Ground state of 27 particles with the Yukawa repulsion exp(−r)/r on an open cylinder

27 identical classical particles lie on the cylinder ρ = 1, 0 ≤ z ≤ 4 (ρ is the distance from the z axis). Each of the 351 pairs adds v = exp(−r)/r, with r the straight-line distance. Enclose the lowest energy E₀ over all configurations.

Bounds are rounded outwards (lower ones down, upper ones up). Gaps come from the printed bounds, and shares of the gap are rounded so that they add up.

The tangent in r² at r = 3.22 gives v ≥ 0.03859 − 0.0025252r² (rounded outwards). All points lie in a ball of squared radius 5, so Σ_pairs r² ≤ 3645, and E₀ ≥ 4.3. A regular 27-gon at ρ = 1 has the distances 0.232, 0.461, 0.684, 0.898, 1.099, 1.286, 1.455, 1.604, 1.732, 1.836, 1.916, 1.97, 1.997. Unrounded, they give v = 3.41, 1.37, 0.738, 0.454, 0.303, 0.215, 0.160, 0.125, 0.102, 0.0868, 0.0768, 0.0708, 0.0680, so E₀ ≤ 194.

The best of 600 numerical descents (point group Cs), with its particles grouped by place on the meridian, and with distances and energies from the unrounded positions:
particles | ρ | z | azimuths φ (°) | nearest r | Σv within
7 | 1 | 0 | 0 51 103 154 205 257 309 | 0.86 to 0.87 | 4.8358
5 | 1 | 1.1 to 1.15 | 77 156 225 289 358 | 1.06 to 1.18 | 1.7323
4 | 1 | 2.05 to 2.2 | 35 119 208 306 | 1.09 to 1.1 | 0.8237
4 | 1 | 2.93 to 2.94 | 77 161 257 353 | 1.07 to 1.1 | 0.8338
7 | 1 | 4 | 25 77 128 181 231 283 333 | 0.85 to 0.87 | 4.8372
Pairs between rows add 4.2891 (1 with 2), 0.9522 (1 with 3), 0.3478 (1 with 4), 0.1703 (1 with 5), 2.9518 (2 with 3), 1.0226 (2 with 4), 0.4757 (2 with 5), 2.8679 (3 with 4), 1.3076 (3 with 5), 3.7929 (4 with 5). The total, verified and rounded up, gives E₀ ≤ 31.241.

Let K(x, x′) = Σ_m K_m(s, s′) cos m(φ − φ′), s being the place on the meridian. If each K_m is a positive semidefinite form in a few functions of s, then Σ_ij K, with i = j included, is a sum of squares. Subtracting it and sharing the one-body terms among the pairs gives E₀ ≥ 351 min [v − 2K(x, x′) + W(x) + W(x′)] with W = −K(x, x)/26. With functions adapted to the trial configuration above, a semidefinite program picks K at sampled positions, and the minimum is then bounded rigorously on small cells that cover all positions. Its dual, the relaxed optimum, is a pair distribution that no configuration need have. The table gives its (uncertified) particle count and mean z in zones cut midway between the rows above. Gaps are relative to 27a|v′(a)| = 24.2, with a = 0.874 the median nearest distance.
functions for m = 0, 1, … | relaxed optimum | lower bound | gap | seconds
5 3 2 | 9.62 at ≈0, 1.87 at 1.49, 5.65 at 2.13, 0.29 at 2.74, 9.57 at 4 | 21.0 | 42% | 6.3
6 5 4 3 | 8.22 at ≈0, 4.19 at 1.3, 3.57 at 2.16, 2.85 at 2.83, 8.17 at 4 | 27.70 | 15% | 6.8
9 7 7 6 5 1 | 7.25 at ≈0, 5.01 at 1.2, 3.25 at 2.11, 4.25 at 2.86, 7.24 at 4 | 30.719 | 2.2% | 7.9
12 11 10 9 9 7 6 3 | 6.87 at ≈0, 4.5 at 1.07, 4.26 at 2, 4.5 at 2.93, 6.87 at 4 | 31.142 | 0.41% | 25
13 12 11 11 10 9 7 6 2 | 6.87 at ≈0, 4.5 at 1.08, 4.26 at 2, 4.49 at 2.93, 6.88 at 4 | 31.149 | 0.38% | 32

A harmonic costs nothing on a thin ring where its own sum vanishes. On the trial's first row of 7, the unrounded angles give Σ_ij cos m(φ − φ′) = 0.0003, 0.001, 0.0009, 0.002, 0.01, 0.01, 48.93, 0.02 for m = 1 to 8. Of the best kernel's gap of 0.092 (with shares from unrounded values), 38% is the trial's Σ_ij K, led by m = 5 (12%), m = 4 (9%), m = 1 (7%) and m = 0 (6%). Passing from sampled positions to whole cells loses 26%, and the rest is pairs above the minimum.

The number n of particles with 0.5 < z < 3.5 is 13 in the trial and 13.25 in the best kernel's relaxed optimum. Once n is fixed, pairs with two, one or no particles there can have separate minima. For n = 13 a new kernel gives 78 × 0.085371 + 182 × 0.088708 + 91 × 0.091795 ≥ 31.157. One more kernel is made for n = 0 to 12 together and one for n = 14 to 27 together (75 s in all), and each n takes the best bound from any kernel, the earlier ones included:
n | E, at least
0 to 10 | 31.804
11 | 31.545
12 | 31.289
13 | 31.157
14 | 31.207
15 | 31.365
16 to 27 | 31.521
Bounds above 31.241 rule out all but n = 13 and 14 for a ground state. In all, 31.157 ≤ E₀ ≤ 31.241, a gap of 0.35% against the tangent's 111%.